Random isotopes in a harmonic chain of linked squares: the zero-point energy

Atoms of mass 1 on the infinite chain of linked squares (rings ABAB, each joined to the next by a link between A sites) have one displacement x each. An A site (1/2 of all) has 2 ring bonds and 1 link bond, and a B site has 2 ring bonds. A bond costs ½K(x_i − x_j)², with K = 10 (ring) and 1 (link), and each site has a tether 5x². Independently, with probability 1/2, each B atom has its mass multiplied by 4.
Bound the quantum ground-state energy per atom, e, with ħ = 1.

Bounds and ranges, including those in percent, are rounded outwards (lower ends down, upper ends up). Gaps and other percentages come from the printed bounds.

Let ξ = 1 or 1/4 be the factor on a B atom's inverse mass, so that ξ_k = ⟨ξᵏ⟩ = 5/8, 17/32, 65/128, 257/512. With D the force-constant matrix in mass-weighted coordinates, e = ½ tr √D per atom. This is 2.673629 to 2.673630 if every ξ = 1, and 2.018499 to 2.018500 if every ξ = 1/4. It is jointly concave in the ξ's and, as a trace norm, jointly convex in their square roots. By Jensen's inequality, the uniform crystal with ξ = 5/8 gives e ≤ 2.3972, and that with ξ = 9/16 = ⟨√ξ⟩² gives e ≥ 2.3439. With Φ the force constants, D has the spectrum of D′ = √Φ M⁻¹ √Φ, which is linear in the ξ's. Raising one ξ lowers D′^(−1/2), and with it the slope of e in any other, so e is also concave in the probability. Two pure domains thus give e ≥ 1/2 × 2.673629 + 1/2 × 2.018499 ≥ 2.3460.

At most μ₀ = 1 mode per atom can have ω > 0. The moments μ_k = tr Dᵏ per atom are sums over closed walks on the atoms. Staying has the weight 31/m on A and 30/m on B, and stepping along a bond −K/m. Using one B atom j times brings a factor ξ_j:
μ₁ = 31/2 + 15ξ₁ = 199/8
μ₂ = 481 + 200ξ₁ + 450ξ₂ = 13521/16
μ₃ = 14942 + 9300ξ₁ + 9000ξ₂ + 13500ξ₃ = 1036519/32
μ₄ = 464644 + 384800ξ₁ + 412000ξ₂ + 40000ξ₁² + 360000ξ₃ + 405000ξ₄ = 84847841/64

Now 2e sums ω over the modes, and μ_k sums ω²ᵏ. By Hölder's inequality, e ≤ ½√(μ₀μ₁) ≤ 2.4938 and e ≥ ½√(μ₁³/μ₂) ≥ 2.1338. Polynomials that are nonnegative for ω ≥ 0 and have no odd power beyond ω, summed over the modes, do better:
(ω − 3)²(ω − 6)²(ω² + 18ω + 99) = ω⁶ − 108ω⁴ + 6075ω² − 26244ω + 32076 ≥ 0, so 52488e ≤ 32076μ₀ + 6075μ₁ − 108μ₂ + μ₃, or e ≤ 2.3685.
ω(ω − 4)²(ω − 7)²(149ω³ + 3278ω² + 25589ω + 74536) = 149ω⁸ − 20154ω⁶ + 987029ω⁴ − 25852400ω² + 58436224ω ≥ 0, so 116872448e ≥ 25852400μ₁ − 987029μ₂ + 20154μ₃ − 149μ₄, or e ≥ 2.2610.

Such polynomials with n double roots need the moments up to μ_2n, and the best roots are Gauss nodes. The moments are exact, from an expansion in the fluctuations of ξ with the listed number of terms.
n | μ_2n/μ_(2n−1) | terms | e ≥ | e ≤ | gap/upper bound | seconds from n − 1 to n
2 | 40.9 | 87 | 2.273 | 2.366 | 3.9% | 0.002
3 | 44.3 | 188 | 2.3276 | 2.3489 | 0.91% | 0.002
4 | 46.3 | 381 | 2.3400 | 2.3468 | 0.29% | 0.002
5 | 47.5 | 727 | 2.34471 | 2.34636 | 0.070% | 0.003
6 | 48.2 | 1306 | 2.34585 | 2.34624 | 0.017% | 0.003
8 | 49.0 | 3798 | 2.346187 | 2.346222 | 0.0015% | 0.009
9 | 49.3 | 6089 | 2.346214 | 2.346221 | 0.00030% | 0.01
In all, 2.346214 ≤ e ≤ 2.346221.

The random mixture lies 0.006% to 0.007% above two pure domains, so zero-point motion strictly favours demixing. At other probabilities, with n = 15:
probability | μ₁ | μ₂ | e ≥ | e ≤ | excess over domains
0.1 | 29.375 | 1073.8125 | 2.608173 | 2.608174 | 0.002% to 0.003%
0.25 | 27.6875 | 988.03125 | 2.509964 | 2.509965 | 0.004% to 0.005%
0.75 | 22.0625 | 702.09375 | 2.182399 | 2.182400 | 0.005% to 0.006%
0.9 | 20.375 | 616.3125 | 2.084068 | 2.084069 | 0.002% to 0.003%